How low can the lattice energy of rigid-ion ZrPI be, over all crystal structures?

Ions are modelled as classical hard spheres with central point charges: Zr⁴⁺ of radius 0.75 Å, P³⁻ of radius 2.1 Å and I⁻ of radius 2.2 Å. Two ions that don't overlap have the energy Z_i Z_j/r, with r in Å, so the unit is e²/(4πε₀ Å), about 14.4 eV. The radii only define a model, which needn't reproduce a real compound. Bound E₀, the infimum of the Ewald energy per formula unit over all periodic arrangements with the composition ZrPI, at any density and with any cell.

Bounds are rounded outwards (lower ones down, upper ones up). Gaps come from the printed bounds.

Onsager spreads each charge over its ion's surface. By Newton's theorem no pair energy changes, and the total with the self-energies Z²/(2R) is a nonnegative field energy. So E₀ ≥ −(16/0.75 + 9/2.1 + 1/2.2)/2 ≈ −(21.3333 + 4.2857 + 0.4545)/2 ≥ −13.04. Shells of like sign may overlap, since that only lowers their repulsion. So the cations' shells can grow by δ if the anions' shrink by δ. The best δ solves 16/(0.75 + δ)² = 9/(2.1 − δ)² + 1/(2.2 − δ)², and δ = 0.85 gives E₀ ≥ −(16/1.6 + 9/1.25 + 1/1.35)/2 ≈ −(10 + 7.2 + 0.7407)/2 ≥ −8.98.

The contact distances are Zr–Zr 1.5, Zr–P 2.85, Zr–I 2.95, P–P 4.2, P–I 4.3, I–I 4.4, and the radius ratios are 0.36 and 0.34. Each structure type (or its antitype) below has its free parameters tuned within a range and is shrunk until ions touch. Only the nearest shells are listed.
type | P around Zr | I around Zr | touching, to 0.5% | volume (Å³) | E, at most
PbFCl (c/a = 1.4) | 4 at 3.08, 8 at 6.69 | 1 at 3.94, 1 at 4.37 | P–P, P–I | 147 | −6.634
half-Heusler | 4 at 3.72, 12 at 7.13 | 4 at 3.72, 12 at 7.13 | P–I | 159 | −5.818
The first is P4/nmm (origin choice 1) with a = 5.940 and c/a = 1.4, Zr at (0, 1/2, 0.1), P at (0, 0, 0), I at (0, 1/2, 0.626).
The PbFCl type lies 2.346 above the better smearing bound. No shells overlap in it, so all of that is field energy.

More generally, replace each pair energy by a smooth h_ij(r) that is no larger beyond contact. If the matrix of Fourier transforms ĥ_ij(k) is positive semidefinite, the sum of h over all pairs and self-pairs is a sum of squares over k, so E₀ ≥ −[h_ZrZr(0) + h_PP(0) + h_II(0)]/2. A semidefinite program takes h_ij as a Gaussian-smoothed pair energy plus a polynomial in r² times a Gaussian, and interval arithmetic verifies it. Its dual is the relaxed optimum, a set of neighbour shells (uncertified, and counted only above 0.02 neighbours) that no crystal need have. Gaps are relative to the best lattice energy found.
method | P touching Zr | I touching Zr | h_ZrZr(0), h_PP(0), h_II(0) | lower bound | gap | seconds (per Gaussian width)
ionic radii | – | – | 21.333, 4.286, 0.455 | −13.04 | 97% | –
shifted radii | – | – | 10.000, 7.200, 0.741 | −8.98 | 35% | –
degree 3 | 4.72 | 1.59 | 7.368, 7.329, 0.762 | −7.73 | 17% | 0.4
degree 7 | 4.24 | 1.37 | 7.367, 6.945, 0.717 | −7.515 | 13% | 0.6
degree 15 | 4.18 | 1.34 | 7.3425, 6.9325, 0.7147 | −7.495 | 13% | 0.96
degree 23 | 4.18 | 1.34 | 7.342, 6.932, 0.715 | −7.495 | 13% | 2.1
So −7.495 ≤ E₀ ≤ −6.634.

nearest shells | relaxed optimum | PbFCl type
Zr around Zr | 11.5 at 4.89, 2.55 at 5.93 | 4 at 4.52, 4 at 5.94
P around Zr | 4.18 at 2.85, 11.8 at 5.42 | 4 at 3.08, 8 at 6.69
I around Zr | 1.34 at 2.95, 3.68 at 5.53 | 1 at 3.94, 1 at 4.37
P around P | 11.5 at 4.20, 9 at 6.30 | 4 at 4.20, 4 at 5.94
I around P | 3.97 at 4.30, 3.02 at 6.41 | 4 at 4.30, 4 at 5.99
I around I | 0.12 at 6.52, 12.7 at 9.85 | 4 at 4.69, 4 at 5.94
Without the hard cores between like charges, the bound falls to −8.02, and the optimum has P–P pairs at 3.31 and P–I pairs at 3.44.